Free energy of a lattice gas with plaquette interactions

Each site of the infinite square lattice is empty (0) or occupied (1). Every 2×2 block has Boltzmann weight 2 with no particle; 1 with one particle, just an adjacent pair or three particles; and is otherwise forbidden. Bound κ = lim Z^(1/N), where Z sums these weights on a rectangle of N sites with free boundaries. The free energy per site is −kT ln κ.

Bounds are rounded outwards (lower ones down, upper ones up), and the gaps between them come from the printed numbers.

Let λₙ and μₙ be the growth factors of Z per row on an open strip and on a cylinder, with rows of n sites. Building Z column by column instead uses a matrix S that is symmetric, because the weights are mirror symmetric. Rayleigh's principle for S, with half of a strip as trial vector, gives κ^(n−m) ≥ λₙ/λₘ for odd m < n, and tr Sⁿ gives κⁿ ≤ μₙ for even n (Calkin–Wilf).

Each growth factor is the top eigenvalue of a transfer matrix T. Rows equivalent under spatial symmetry form one class. Entry (i, j) sums the weights of all rows of class j that can follow one of class i. Rows that are forbidden, or that nothing can follow, are left out.

Strip of 1, on 0, 1: T = [1 1; 1 1], so λ₁ = 2.
Strip of 2, on 00, 01, 11: T = [2 2 1; 1 1 1; 1 2 0] has the characteristic factor x² − 4x + 1, so λ₂ = 2 + √3 ≈ 3.7321.
Cylinder of 2, joined both ways round, on 00, 01, 11: T = [4 2 1; 1 1 1; 1 2 0], so μ₂ = 5.
Strip of 3, on 000, 001, 010, 011, 101, 111: T = [4 4 1 2 1 1; 2 3 0 1 1 1; 1 0 1 2 0 1; 1 1 1 1 0 0; 1 2 0 0 1 1; 1 2 1 0 1 0] maps (59, 36, 16, 16, 22, 21) to (471, 285, 128, 127, 174, 169), so 174/22 ≤ λ₃ ≤ 169/21. Numerically, λ₃ ≈ 7.9577.
Cylinder of 3, on 000, 001, 011, 111: T = [8 6 3 1; 2 2 2 1; 1 2 0 0; 1 3 0 0] has the characteristic factor x⁴ − 10x³ − 7x² + 28x + 1, so μ₃ ≈ 10.413.
Strip of 4, on 0000, 0001, 0010, 0011, 0101, 0110, 0111, 1001, 1011, 1111: T = [8 8 4 4 2 1 2 2 2 1; 4 6 1 3 1 0 1 2 2 1; 2 1 2 2 1 1 2 0 1 1; 2 3 2 0 1 1 1 1 0 0; 1 1 1 1 1 0 1 0 1 1; 1 0 2 2 0 0 0 0 0 0; 1 1 2 1 1 0 0 0 1 0; 2 4 0 2 0 0 0 2 2 1; 1 2 1 0 1 0 1 1 0 0; 1 2 2 0 2 0 0 1 0 0] maps (55, 33, 15, 17, 9, 7, 9, 20, 10, 11) to (946, 573, 262, 284, 159, 119, 154, 347, 174, 189), so 284/17 ≤ λ₄ ≤ 159/9. Numerically, λ₄ ≈ 17.248.
Cylinder of 4, on 0000, 0001, 0011, 0101, 0111, 1111: T = [16 16 8 2 4 1; 4 5 4 1 3 1; 2 4 2 0 0 0; 1 2 0 1 2 1; 1 3 0 1 1 0; 1 4 0 2 0 0] maps (56, 16, 9, 5, 5, 6) to (1260, 366, 194, 109, 114, 130), so 194/9 ≤ μ₄ ≤ 366/16. Numerically, μ₄ ≈ 22.514.
Cylinder of 6, on 000000, 000001, 000011, 000101, 000111, 001001, 001011, 001111, 010101, 010111, 011011, 011111, 111111: T = [64 96 48 24 24 12 24 12 2 6 3 6 1; 16 28 20 9 13 4 12 8 1 4 2 5 1; 8 20 9 4 4 4 4 2 0 0 0 0 0; 4 9 4 6 6 0 4 4 1 3 1 4 1; 4 13 4 6 2 1 4 0 1 2 1 1 0; 4 8 8 0 2 4 8 4 0 2 2 4 1; 2 6 2 2 2 2 3 2 0 0 0 0 0; 2 8 2 4 0 2 4 1 0 0 0 0 0; 1 3 0 3 3 0 0 0 1 3 0 3 1; 1 4 0 3 2 1 0 0 1 2 0 1 0; 1 4 0 2 2 2 0 0 0 0 0 0 0; 1 5 0 4 1 2 0 0 1 1 0 0 0; 1 6 0 6 0 3 0 0 2 0 0 0 0], so μ₆ ≈ 106.44.

Each eigenvalue lies between a Rayleigh quotient and the largest ratio (Tv)ᵢ/vᵢ of a positive vector (Collatz–Wielandt), and what follows uses those enclosures unrounded, or the exact values. The table takes the best m, and gives the least gap so far in ln κ over the estimated entropy, Δ ≈ 0.315 per site.
n | m | κ ≥ | κ ≤ | gap/Δ | time
2 | 1 | 1.8660 | 2.2361 | 57% | <0.01 s
3 | 1 | 1.9947 | – | 36% | <0.01 s
4 | 3 | 2.1675 | 2.1783 | 1.6% | <0.01 s
5 | 3 | 2.1717 | – | 0.96% | <0.01 s
6 | 5 | 2.17673 | 2.17695 | 0.032% | <0.01 s
7 | 5 | 2.17680 | – | 0.022% | <0.01 s
8 | 7 | 2.1768918 | 2.1768971 | 0.00077% | <0.01 s
9 | 7 | 2.1768931 | – | 0.00058% | <0.01 s
10 | 9 | 2.17689463 | 2.17689481 | 2.6×10⁻⁵% | <0.01 s
11 | 9 | 2.17689465 | – | 2.3×10⁻⁵% | <0.01 s
12 | 11 | 2.1768946815 | 2.1768946890 | 1.1×10⁻⁶% | 0.02 s

Altogether 0.7778994032 ≤ ln κ ≤ 0.7778994068. With all weights raised to the powers 1 ∓ 0.0002, μ₁₂ gives κ ≤ 2.1766932480 and κ ≤ 2.1770961922. As ln κ is convex in that power, chords to κ ≥ 2.1768946815 bound its slope, the mean log weight per site: 0.46268 ≤ ⟨ln w⟩ ≤ 0.46282. So the entropy has 0.31507 ≤ ln κ − ⟨ln w⟩ ≤ 0.31522.